Where the heavier nuclei go in HeH₄⁵⁺ as an uneven chain

Sites 1–5 are fixed on the z axis at 0, 0.7, 1.4, 2.45 and 3.5. Arrangement I has He on 1; II has He on 2; III has He on 3; IV has He on 4; V has He on 5. The other sites hold protons. An electron in ℝ³ has H = −½Δ − Σ Zᵢ/rᵢ in atomic units, Zᵢ being the 5 charges and rᵢ its distances to them. How do I, II, III, IV and V rank by the ground energy E, and by E + U with the nuclear repulsion U?

Bounds are rounded outwards (lower ones down, upper ones up). Differences and the percentage come from the printed bounds.

First, each one's point group, its repulsion, and the upper bound from an atomic orbital exp(−Zᵢrᵢ) on the best site:
I (C∞v): U = 3/0.7 + 2/1.05 + 2/1.4 + 1/1.75 + 1/2.1 + 2/2.45 + 1/2.8 + 2/3.5 is in [10.4115, 10.4116]. Site 1 feels the potential 1/0.7 + 1/1.4 + 1/2.45 + 1/3.5 ≈ 2.84, and gives E ≤ −4.61.
II (C∞v): U = 4/0.7 + 2/1.05 + 1/1.4 + 2/1.75 + 1/2.1 + 1/2.45 + 2/2.8 + 1/3.5 is in [11.3605, 11.3606]. Site 2 feels the potential 2/0.7 + 1/1.75 + 1/2.8 ≈ 3.79, and gives E ≤ −5.36.
III (C∞v): U = 3/0.7 + 3/1.05 + 2/1.4 + 1/1.75 + 2/2.1 + 1/2.45 + 1/2.8 + 1/3.5 is in [11.1462, 11.1463]. Site 3 feels the potential 1/0.7 + 1/1.05 + 1/1.4 + 1/2.1 ≈ 3.57, and gives E ≤ −5.30.
IV (C∞v): U = 2/0.7 + 4/1.05 + 1/1.4 + 2/1.75 + 1/2.1 + 2/2.45 + 1/2.8 + 1/3.5 is in [10.4591, 10.4592]. Site 4 feels the potential 2/1.05 + 1/1.75 + 1/2.45 ≈ 2.88, and gives E ≤ −4.79.
V (C∞v): U = 2/0.7 + 3/1.05 + 1/1.4 + 1/1.75 + 2/2.1 + 1/2.45 + 2/2.8 + 2/3.5 is in [9.6462, 9.6463]. Site 5 feels the potential 1/1.05 + 1/2.1 + 1/2.8 + 1/3.5 ≈ 2.07, and gives E ≤ −4.02.

By Lieb's monotonicity theorem, E can't fall if none of the 10 distances shrinks. No matching of equal nuclei does that for any two of I, II, III, IV and V.

Write E = −k²/2. Relative to −½Δ + k²/2, each k/rᵢ has the eigenvalue 1/n on the nth shell of Sturmians (hydrogen orbitals with exponent k) about its site. Raising these to 1/(N+1) past shell N can only strengthen the attraction, and dropping them only weaken it, so finite matrices enclose E (Birman–Schwinger). The table has these enclosures, and how many of the 10 pairs they order.
N | I | II | III | IV | V | by E | by E+U | time
2 | [−6.24, −3.89] | [−6.57, −4.34] | [−6.33, −4.15] | [−5.91, −3.62] | [−5.74, −3.13] | 0 | 0 | 60 ms
4 | [−5.34, −4.59] | [−5.80, −5.10] | [−5.64, −5.12] | [−5.13, −4.64] | [−4.62, −4.02] | 3 | 0 | 70 ms
6 | [−5.16, −4.88] | [−5.65, −5.39] | [−5.54, −5.39] | [−5.02, −4.88] | [−4.45, −4.26] | 8 | 7 | 90 ms
8 | [−5.11, −4.99] | [−5.602, −5.503] | [−5.516, −5.456] | [−4.993, −4.934] | [−4.403, −4.327] | 8 | 9 | 0.2 s
12 | [−5.080, −5.047] | [−5.582, −5.553] | [−5.503, −5.484] | [−4.980, −4.959] | [−4.384, −4.358] | 10 | 10 | 0.3 s

With the best bounds above, the differences in E are III − II in [0.050, 0.098], I − III in [0.404, 0.456], IV − I in [0.067, 0.121] and V − IV in [0.575, 0.622]. So II < III < I < IV < V. The widest enclosure is 2.8% of the least difference between II and V, 1.169. Despite a smaller U, I binds the electron better than IV. The single orbitals wrongly put IV below I. The differences in E + U are I − V in [0.043, 0.103], IV − I in [0.114, 0.169], III − IV in [0.143, 0.184] and II − III in [0.116, 0.165]. So V < I < IV < III < II.